10 repelling beads joined by 15 springs into the Petersen graph

Classical beads a to j move in three dimensions. Each of the springs ab, ae, ai, bc, bg, cd, cj, de, dh, ef, fg, fj, gh, hi, ij has the energy r²/2, and each of the 45 pairs of beads adds 1/r, r being their distance. Springs can cross. Enclose the lowest energy E₀.

Bounds are rounded outwards (lower ones down, upper ones up), the best c down, and energies in other dimensions up. Unless stated otherwise, gaps come from the printed bounds.

For any w > 0, 1/r ≥ m(w) − wr²/2 with m = (3/2)w^(1/3), and equality at w = 1/r³. Giving each pair a weight w leaves Σ m(w) plus a quadratic form in the positions, with the matrix Ω = L − L(w), where L is the springs' graph Laplacian and L(w) that of the weights. So Ω ⪰ 0 proves E₀ ≥ Σ m(w).

Equal weights. The degrees are 3, 3, 3, 3, 3, 3, 3, 3, 3, 3, and det(λ − L) = λ(λ − 2)⁵(λ − 5)⁴. Its lowest nonzero root, 2, must cover the eigenvalue 10w of L(w), so w = 0.2 and E₀ ≥ 39.47.

Paths. There are 15, 30 pairs at graph distances D = 1, 2. Try w = c/D³. By Cauchy–Schwarz a pair's r² is at most D times the sum of r² along a shortest path, so it loads each spring there by c/D², shared equally among such paths. The loads, divided by c, are
ab ae ai bc bg cd cj de dh ef fg fj gh hi ij: 1 + 4/4 = 2
Loads up to 1 keep Ω ⪰ 0, so c ≈ 0.5000. The unrounded c gives m ≈ 1.1906, 0.5953 and E₀ ≥ 35.71. Testing Ω directly allows c = 0.6666, for 39.30.

Free weights. E is convex in the Gram matrix of the beads, so its minimum in 9 dimensions is easy to find, and its unrounded distances give the best w, here rounded down.
pairs | D | r | w | m | r in 3D
ab ae ai bc bg cd cj de dh ef fg fj gh hi ij | 1 | 1.342 | 0.414 | 1.1180 | 0.93–1.78
ac ad af ag ah aj bd be bf bh bi bj ce cf cg ch ci df dg di dj eg eh ei ej fh fi gi gj hj | 2 | 1.897 | 0.146 | 0.7898 | 1.21–2.41
Ω has the diagonal 0.882, 0.882, 0.882, 0.882, 0.882, 0.882, 0.882, 0.882, 0.882, 0.882, and exact elimination finds only the positive pivots 0.882, 0.493, 0.372, 0.372, 0.01, 0.01, 0.008, 0.006, 0.006. So E₀ ≥ 40.46. Weights of 14 digits (<0.01 s) give 40.49, and with the best of 150 descents in 3D,
40.49 ≤ E₀ ≤ 42.40.

Relative to the upper bound, the gap is 6.9% with equal weights, 16% with paths, 7.3% with the best c and 4.5% with free weights. The relaxed optimum spans 5 dimensions (numerically), with Σx² = 2.70, 2.70, 2.70, 2.70, 2.70 along its principal axes. The trial has Σx² = 4.91, 4.56, 4.34. Of the gap, from unrounded values, 12.2% is the quadratic form Ω, and the tangents lose 87.8%, led by the rows of ac (53.4%) and ab (34.4%). The best energies found in 1D (59.05) and in 2D (45.29) obey the same bound.